Stretching zero-point energy of chloro(vinyl)silane

Consider the 8 bonds of chloro(vinyl)silane (SMILES C=C[SiH2]Cl), with the dihedral Cl–Si–C–C near 120°, leaving out all other motion: 1 is Si–Cl (2.089 Å, a = 1.51 Å⁻¹); 2 is C–Si (1.865 Å, a = 1.5 Å⁻¹); 3 is C–C (1.341 Å, a = 1.83 Å⁻¹); 4 is Si–H (1.488 Å, a = 1.48 Å⁻¹); 5 is Si–H (1.488 Å, a = 1.47 Å⁻¹); 6 is C–H (1.098 Å, a = 1.93 Å⁻¹); 7 is C–H (1.096 Å, a = 1.92 Å⁻¹); 8 is C–H (1.096 Å, a = 1.92 Å⁻¹). With Δrᵢ a bond's extension and aᵢ its Morse parameter, let xᵢ = aᵢΔrᵢ ∈ ℝ, pᵢ = −i∂/∂xᵢ and yᵢ = 1 − exp(−xᵢ). Wilson's kinetic matrix and B3LYP/def2-SVP force constants, rounded and without couplings under 0.4%, give symmetric matrices g and f. In cm⁻¹, H = p·gp + y·fy, with

p·gp = 2.47p₁² + 4.52p₂² + 9.41p₃² + 38p₄² + 37.4p₅² + 67.5p₆² + 66.8(p₇² + p₈²) − 0.95p₁p₂ − 0.77p₁p₄ − 0.85p₁p₅ − 4.2p₂p₃ − 0.97p₂p₄ − 0.88p₂p₅ − 3.9p₂p₆ − 4.7p₃p₆ − 5.3p₃p₇ − 5.2p₃p₈ − 0.92p₄p₅ − 4.5p₇p₈,
y·fy = 30500y₁² + 34700y₂² + 72700y₃² + 33100y₄² + 33700y₅² + 36600y₆² + 37600(y₇² + y₈²) + 2300y₁y₂ + 1100(y₁y₄ + y₃y₆) + 970y₁y₅ + 3200y₂y₃ + 1000y₂y₄ + 750y₂y₅ + 500y₂y₆ + 1300y₃y₇ + 1600y₃y₈ + 630y₄y₅.

Bound its lowest eigenvalue E. All claims are about this model, not about experiment.

Bounds, including any figure marked "at least", are rounded outwards (lower ones down, upper ones up); within lower bounds, ε and d·η/2 are rounded up, and the bonds' energies down. The percentages below come from the printed numbers.

Uncoupled, each bond would be a Morse oscillator with energy √(gᵢᵢfᵢᵢ) − gᵢᵢ/4, in all 273.855 + 394.905 + 824.755 + 1112.017 + 1113.316 + 1554.907 + 1568.128 + 1568.128 = 8410.011. Since |2gᵢⱼpᵢpⱼ| ≤ ε(gᵢᵢpᵢ² + gⱼⱼpⱼ²) for ε = |gᵢⱼ|/√(gᵢᵢgⱼⱼ), and likewise for f, paying for the cross terms leaves the shares (0.772, 0.351, 0.374, 0.909, 0.908, 0.794, 0.86, 0.862) of the gᵢᵢ and (0.93, 0.898, 0.928, 0.957, 0.963, 0.981, 0.987, 0.984) of the fᵢᵢ. So E ≥ 232.09 + 221.94 + 486.39 + 1037.39 + 1041.31 + 1373.79 + 1445.76 + 1445.2 = 7283.87, and with one quantum in bond 2 the next level is at least 7725.39.

Completing a square with any vector field F(x) gives p·gp ≥ div F − F·g⁻¹F. Take F = N(y − η) for a matrix N with diagonal d, so that div F = Σdᵢ(1 − yᵢ), and put η = f⁻¹d/2. What remains is a quadratic form, and

E ≥ tr N − d·η/2 whenever f − Nᵀg⁻¹N ⪰ 0.

For N = diag(229.6, 217.2, 548.4, 1096.5, 1096.4, 1446.2, 1485.4, 1488.1) that matrix has the pivots 8550, 22200, 33400, 1240, 1220, 2850, 2790, 2.73, and E ≥ 7607.8 − 62.78. The choice N = √(gf) makes the matrix vanish. Its trace is half the sum of the harmonic frequencies 537.3, 735.7, 1639.7, 2239.9, 2247.4, 3122.1, 3148.1, 3222.6, which before their rounding is at least 8446.39. It has d = (272.22, 379.83, 813.98, 1121.28, 1122.44, 1570.19, 1583.23, 1583.22) and η = (0.00373, 0.00455, 0.00492, 0.0167, 0.0164, 0.0213, 0.0210, 0.0209), whose unrounded values give d·η/2 ≤ 71.86.

From above, take the product of exp(−bᵢ(1 − mᵢ)xᵢ + bᵢyᵢ), with b = (111.1, 87.62, 87.9, 29.51, 30.02, 23.29, 23.72, 23.72) and means ⟨y⟩ = m = (0.00376, 0.00478, 0.005, 0.0167, 0.0164, 0.0214, 0.021, 0.021). Its energy is 4169.20 (kinetic) + 4169.64 (variances) + 72.29 (m·fm). Ritz's method multiplies it by polynomials in y. Each distance below is to the best opposite bound, 8374.53 or 8374.65, relative to the anharmonic correction 71.86.

method | bound | distance | time
N diagonal | ≥ 7545.02 | 1150% | 30 ms
N on bonds that meet (32 entries) | ≥ 8366.3 | 12% | 70 ms
N full (64 entries) | ≥ 8374.53 | 0.17% | 20 ms
degree 0 (1 function) | ≤ 8411.2 | 51% | 50 ms
degree 2 (45 functions) | ≤ 8376.0 | 2.0% | 60 ms
degree 4 (495 functions) | ≤ 8374.70 | 0.24% | 100 ms
degree 6 (3003 functions) | ≤ 8374.65 | 0.17% | 300 ms

Temple's inequality cannot start, since 7725.39 is 649 below the trial energy. So 8374.53 ≤ E ≤ 8374.65 for chloro(vinyl)silane, and the uncoupled value is too high by at least 35.

Forcing some entries of N to zero, and maximizing its trace again, shows what the 5 kinds of pair with the largest |NᵢⱼNⱼᵢ| are worth; the loss is the fall in the lower bound. Couplings are relative to the geometric mean of the diagonal, and the correlation of the y's is the Ritz state's.

pairs | bonds | in g | in f | correlation | loss
(2,3) | C–Si, C–C | −0.322 | 0.032 | −0.174 | 170
(3,7) | C–C, C–H | −0.106 | 0.012 | −0.057 | 95
(3,8) | C–C, C–H | −0.104 | 0.015 | −0.058 | 90
(3,6) | C–C, C–H | −0.093 | 0.011 | −0.050 | 87
(2,6) | C–Si, C–H | −0.112 | 0.007 | −0.051 | 80

For other masses, recalculate the full N, and the Ritz value at degree 6 with b and m adapted to the new g. A deuteron on bond 4 makes g₄₄ = 19.69 and 8064.35 ≤ E ≤ 8064.46. A deuteron on bond 5 makes g₅₅ = 19.34 and 8063.16 ≤ E ≤ 8063.27. A deuteron on bond 6 makes g₆₆ = 36.37 and 7959.99 ≤ E ≤ 7960.11. A deuteron on bond 7 makes g₇₇ = 35.99 and 7957.97 ≤ E ≤ 7958.09. A deuteron on bond 8 makes g₈₈ = 35.99 and 7958.01 ≤ E ≤ 7958.13. These brackets do not decide which site is lowest.

Gaps and ratios use the printed bounds unless stated. Intermediate decimals and uncertified values are each rounded from full precision. The final lower bound is that of the full N, kept to eight decimals.